Bounds on the charge dispersion of a superconducting island with Josephson energy 2 cos φ − 8 cos 6φ

A superconducting island has H = 4(n − g)² + V in units of its charging energy e²/2C, with V = 2 cos φ − 8 cos 6φ. The phase φ has period 2π, and n = −i d/dφ counts Cooper pairs, with no cut-off. The offset charge is g. Bound the charge dispersion, Δ, which is the ground energy at g = ½ minus that at g = 0.

Bounds, including derived ones, are rounded outwards (lower ones down, upper ones up). The relative width of Δ's interval comes from the printed numbers.

Gauging g away makes ψ periodic at g = 0 and antiperiodic at g = ½. Let E₀ be the lowest periodic level, and E₊ and E₋ the lowest even and odd antiperiodic ones, so that Δ = min(E₊, E₋) − E₀. In z = cos φ, V = −256z⁶ + 384z⁴ − 144z² + 2z + 8. Each of these states has the sign of a known function G, so μₜ = ∫zᵗ Gψ dφ are moments of a positive measure (Handy and Bessis). Write (H − E)Gh = GR, with primes for d/dz. Then ∫GRψ = 0 for h = zᵗ is their recursion, and their Hankel minors are nonnegative.
For E₀, with G = 1 and μ₀ = 1:
  R = (4z² − 4)h″ + 4zh′ + (−256z⁶ + 384z⁴ − 144z² + 2z + 8 − E)h
  −256μₜ₊₆ + 384μₜ₊₄ − 144μₜ₊₂ + 2μₜ₊₁ + [4(t² + 2) − E]μₜ − 4t(t − 1)μₜ₋₂ = 0
  μ₆ = (8 − E + 2μ₁ − 144μ₂ + 384μ₄)/256
  μ₇ = (12μ₁ − Eμ₁ + 2μ₂ − 144μ₃ + 384μ₅)/256
  μ₈ = (8 − 3E + 6μ₁ − 384μ₂ − 2Eμ₂ + 4μ₃ + 864μ₄)/512
  μ₄μ₆ − μ₅² = (8μ₄ − Eμ₄ + 2μ₁μ₄ − 144μ₂μ₄ + 384μ₄² − 256μ₅²)/256 ≥ 0
For E₊, with G = cos(φ/2) and μ₀ = 1:
  R = (4z² − 4)h″ + (8z − 4)h′ + (−256z⁶ + 384z⁴ − 144z² + 2z + 9 − E)h
  −256μₜ₊₆ + 384μₜ₊₄ − 144μₜ₊₂ + 2μₜ₊₁ + [(4t² + 4t + 9) − E]μₜ − 4tμₜ₋₁ − 4t(t − 1)μₜ₋₂ = 0
  μ₆ = (9 − E + 2μ₁ − 144μ₂ + 384μ₄)/256
  μ₇ = (−4 + 17μ₁ − Eμ₁ + 2μ₂ − 144μ₃ + 384μ₅)/256
  μ₈ = (11 − 3E − 10μ₁ − 366μ₂ − 2Eμ₂ + 4μ₃ + 864μ₄)/512
  μ₄μ₆ − μ₅² = (9μ₄ − Eμ₄ + 2μ₁μ₄ − 144μ₂μ₄ + 384μ₄² − 256μ₅²)/256 ≥ 0
For E₋, with G = sin(φ/2) and μ₀ = 1:
  R = (4z² − 4)h″ + (8z + 4)h′ + (−256z⁶ + 384z⁴ − 144z² + 2z + 9 − E)h
  −256μₜ₊₆ + 384μₜ₊₄ − 144μₜ₊₂ + 2μₜ₊₁ + [(4t² + 4t + 9) − E]μₜ + 4tμₜ₋₁ − 4t(t − 1)μₜ₋₂ = 0
  μ₆ = (9 − E + 2μ₁ − 144μ₂ + 384μ₄)/256
  μ₇ = (4 + 17μ₁ − Eμ₁ + 2μ₂ − 144μ₃ + 384μ₅)/256
  μ₈ = (11 − 3E + 22μ₁ − 366μ₂ − 2Eμ₂ + 4μ₃ + 864μ₄)/512
  μ₄μ₆ − μ₅² = (9μ₄ − Eμ₄ + 2μ₁μ₄ − 144μ₂μ₄ + 384μ₄² − 256μ₅²)/256 ≥ 0

An h with R > 0 contradicts this, and so excludes E. For G = 1 and E = −0.4,
  h = −z⁸ + 100z⁷ − 300z⁶ − 126z⁵ + 451z⁴ + 26z³ − 179z² + 83z − 153
  h′ = −8z⁷ + 700z⁶ − 1800z⁵ − 630z⁴ + 1804z³ + 78z² − 358z + 83
  h″ = −56z⁶ + 4200z⁵ − 9000z⁴ − 2520z³ + 5412z² + 156z − 358
  R = 256z¹⁴ − 25600z¹³ + 76416z¹² + 70656z¹¹ − 230512z¹⁰ − 69442z⁹ + 262143.6z⁸ + 26720z⁷ − 140260z⁶ − 1428.4z⁵ + 35728.4z⁴ − 1075.6z³ − 3817.6z² + 99.2z + 146.8
R is positive for −1 < z < 1, with minimum 0.96 at z ≈ −0.956. Here h < 0, so the local energy E + R/h is below E, and E₀ < −0.4.
For G = sin(φ/2) and E = −1,
  h = z⁶ − 1.4z⁴ + 0.1z³ + 0.6z² − 0.03z + 0.52
  h′ = 6z⁵ − 5.6z³ + 0.3z² + 1.2z − 0.03
  h″ = 30z⁴ − 16.8z² + 0.6z + 1.2
  R = −256z¹² + 742.4z¹⁰ − 25.6z⁹ − 835.2z⁸ + 48.08z⁷ + 476.88z⁶ − 4.72z⁵ − 132.52z⁴ − 11.08z³ + 13.86z² + 2.9z + 0.28
R is positive for −1 < z < 1, with minimum 0.067 at z ≈ −0.480. As h > 0 too, the local energy E + R/h exceeds E, and E₋ > −1 (Barta).
The table has the best bounds found as more moments are used, each with an exactly checked h. Diagonalization guides the search for E.

moments up to | E₀ | E₊ | E₋ | Δ | seconds
z⁶ | [−10.1, 9.8] | [−9.1, 10.8] | [−9.1, 10.8] | ≤ 20.9 | 0.1
z⁸ | [−8.6, 7.6] | [−6.2, 9.9] | [−8.2, 7.9] | ≤ 16.5 | 0.1
z¹⁰ | [−8.5, 7.6] | [−6.2, 9.9] | [−8.1, 7.9] | ≤ 16.4 | 0.1
z¹² | [−1.7, 0.9] | [0.6, 2.2] | [−0.74, 0.6] | ≤ 2.3 | 0.1
z¹⁶ | [−0.91, −0.45] | [1.40, 1.86] | [−0.56, −0.11] | ≤ 0.8 | 0.2
z²⁰ | [−0.6813, −0.6780] | [1.6278, 1.6313] | [−0.3409, −0.3374] | [0.3371, 0.3439] | 0.3
z²⁴ | [−0.67983, −0.67942] | [1.62945, 1.62959] | [−0.339213, −0.339124] | [0.340207, 0.340706] | 0.5
z²⁸ | [−0.679633, −0.679622] | [1.629517, 1.629528] | [−0.3391758, −0.3391659] | [0.3404462, 0.3404671] | 0.7

The last interval for Δ has a width of 6.1×10⁻⁵ times its midpoint. At g = ½ the ground state is odd about φ = 0 in this gauge, and the first excitation energy lies in [1.9686829, 1.9687038].

The same method gives Δ as the capacitance is scaled, with V and the unit of energy kept.

factor | Δ
0.5 | [1.1811, 1.1828]
1 | [0.3404462, 0.3404671]
2 | [0.05738535, 0.05738599]
3 | [0.0134946, 0.0134980]